Consistent marginals for the spin-½ Ising J₁–J₂ chain with a field along z and a three-spin term

Each site n ∈ ℤ has a spin Sₙ of length ½ (ħ = 1), and

H = Σₙ [−SˣₙSˣₙ₊₁ − 2 SˣₙSˣₙ₊₂ − Sᶻₙ + 2 (SˣₙSᶻₙ₊₁Sˣₙ₊₂ + SʸₙSᶻₙ₊₁Sʸₙ₊₂)].

Bound the ground-state energy per site, e, by requiring a cluster's density matrix to look translation invariant.

Gaps and percentages come from the printed, rounded numbers, unless stated otherwise.

On S₁…S₅, sharing each term equally among its copies gives

K = −(1/4) (Sˣ₁Sˣ₂ + Sˣ₂Sˣ₃ + Sˣ₃Sˣ₄ + Sˣ₄Sˣ₅) − (2/3) (Sˣ₁Sˣ₃ + Sˣ₂Sˣ₄ + Sˣ₃Sˣ₅) − (1/5) (Sᶻ₁ + Sᶻ₂ + Sᶻ₃ + Sᶻ₄ + Sᶻ₅) + (2/3) (Sˣ₁Sᶻ₂Sˣ₃ + Sʸ₁Sᶻ₂Sʸ₃ + Sˣ₂Sᶻ₃Sˣ₄ + Sʸ₂Sᶻ₃Sʸ₄ + Sˣ₃Sᶻ₄Sˣ₅ + Sʸ₃Sᶻ₄Sʸ₅),

whose translates add up to H. The sectors of K begin at −0.86754 for even parity of the number of steps down from all spins up and −0.794 for odd. So e ≥ −0.8676 (bounds are verified and rounded outwards). Averaged over translations, the true state has the same reduced density matrix (marginal) on S₁…S₄ and S₂…S₅, and minimizing ⟨K⟩ under that condition raises the bound to −0.8134. To see what matters, each row below requires one more operator to have the same mean on all its copies in the cluster. Each was picked for its gain and simplicity, from up to 13 tried at that step.

operator | copies' means in the previous optimal density matrix | e ≥ | part of the full gain so far | lost if only this row is dropped (from unrounded values)
Sᶻₙ | 0.30, 0.13, 0.04, 0.13, 0.30 | −0.8235 | 81% | 74%
SʸₙSʸₙ₊₁ | −0.085, −0.026, −0.026, −0.085 | −0.8165 | 94% | 14%
SˣₙSᶻₙ₊₁Sˣₙ₊₂ | 0.020, 0.025, 0.020 | −0.8144 | 98% | 4%

The multipliers of these conditions add terms that cancel between translates. Rounded, they give the certificate

K′ = −0.24 Sˣ₁Sˣ₂ − 0.26 Sˣ₂Sˣ₃ − 0.26 Sˣ₃Sˣ₄ − 0.24 Sˣ₄Sˣ₅ − 0.66 Sˣ₁Sˣ₃ − 0.68 Sˣ₂Sˣ₄ − 0.66 Sˣ₃Sˣ₅ − 0.08 Sᶻ₁ − 0.08 Sᶻ₂ − 0.68 Sᶻ₃ − 0.08 Sᶻ₄ − 0.08 Sᶻ₅ + 0.66 (Sˣ₁Sᶻ₂Sˣ₃ + Sʸ₁Sᶻ₂Sʸ₃) + 0.68 (Sˣ₂Sᶻ₃Sˣ₄ + Sʸ₂Sᶻ₃Sʸ₄) + 0.66 (Sˣ₃Sᶻ₄Sˣ₅ + Sʸ₃Sᶻ₄Sʸ₅) − 0.14 Sʸ₁Sʸ₂ + 0.14 Sʸ₂Sʸ₃ + 0.14 Sʸ₃Sʸ₄ − 0.14 Sʸ₄Sʸ₅ − 0.48 Sˣ₁Sᶻ₂Sˣ₃ + 0.96 Sˣ₂Sᶻ₃Sˣ₄ − 0.48 Sˣ₃Sᶻ₄Sˣ₅.

The sectors of K′ begin at −0.81515 for even parity and −0.813 for odd. So e ≥ −0.8152. The last row's −0.8144 uses the multipliers before rounding, and the full −0.8134 uses all the conditions, in separate certificates.

Matrix-product states of bond dimension χ give e ≤ −0.786 (χ = 2) and −0.794 (χ = 4 to 32). The best product state found has −0.7722, so the correlation energy is about 0.0218. The table's three lower bounds impose no condition, equal means for the terms of H, and equal marginals. The gap from the third to −0.794 is given relative to the correlation energy.

cluster | states | no condition | terms of H | marginals | gap | time
S₁S₂S₃ | 8 | −1.045 | −1.025 | −1.025 | 11× | 0.4 s
S₁…S₄ | 16 | −0.919 | −0.847 | −0.847 | 243% | 0.03 s
S₁…S₅ | 32 | −0.8676 | −0.822 | −0.8134 | 89% | 0.04 s
S₁…S₆ | 64 | −0.852 | −0.815 | −0.8133 | 89% | 0.07 s
S₁…S₇ | 128 | −0.842 | −0.807 | −0.807 | 60% | 0.6 s

Hence −0.807 ≤ e ≤ −0.794. The lower bound comes from the marginals on S₁…S₇, by a separate certificate that is not printed. On S₁…S₇, operators outside H add nothing to the digits of −0.807.

uncertified mean | optimum on 5 spins | on 7 | trial state
SˣₙSˣₙ₊₁ | 0.224 | 0.223 | 0.230
SˣₙSˣₙ₊₂ | 0.213 | 0.212 | 0.222
Sᶻₙ | 0.143 | 0.147 | 0.123
SˣₙSᶻₙ₊₁Sˣₙ₊₂ + SʸₙSᶻₙ₊₁Sʸₙ₊₂ | −0.010 | −0.006 | 0.001
SʸₙSʸₙ₊₁ | −0.040 | −0.031 | −0.024
SˣₙSᶻₙ₊₁Sˣₙ₊₂ | 0.020 | 0.021 | 0.020

The optimum has entropy 0.91 bits on S₁…S₅ but 1.07 on S₁…S₄, a drop that no translation-invariant state can have. On S₁…S₇ the drop is 0.94 bits.

With coefficient g on O = SˣₙSᶻₙ₊₁Sˣₙ₊₂ + SʸₙSᶻₙ₊₁Sʸₙ₊₂, equal marginals within S₁…S₆ and freshly optimized trial states with χ ≤ 16 give:

g | e ≥ | e ≤ | product state | gap | ⟨O⟩ at the optimum | in the trial state
0.5 | −0.8231 | −0.8183 | −0.8154 | 166% | 0.022 | 0.029
1 | −0.8146 | −0.8059 | −0.7990 | 126% | 0.012 | 0.021
2 | −0.8133 | −0.794 | −0.7722 | 89% | −0.011 | 0.001
3 | −0.841 | −0.808 | −0.755 | 62% | −0.045 | −0.040
4 | −0.905 | −0.871 | −0.750 | 28% | −0.085 | −0.083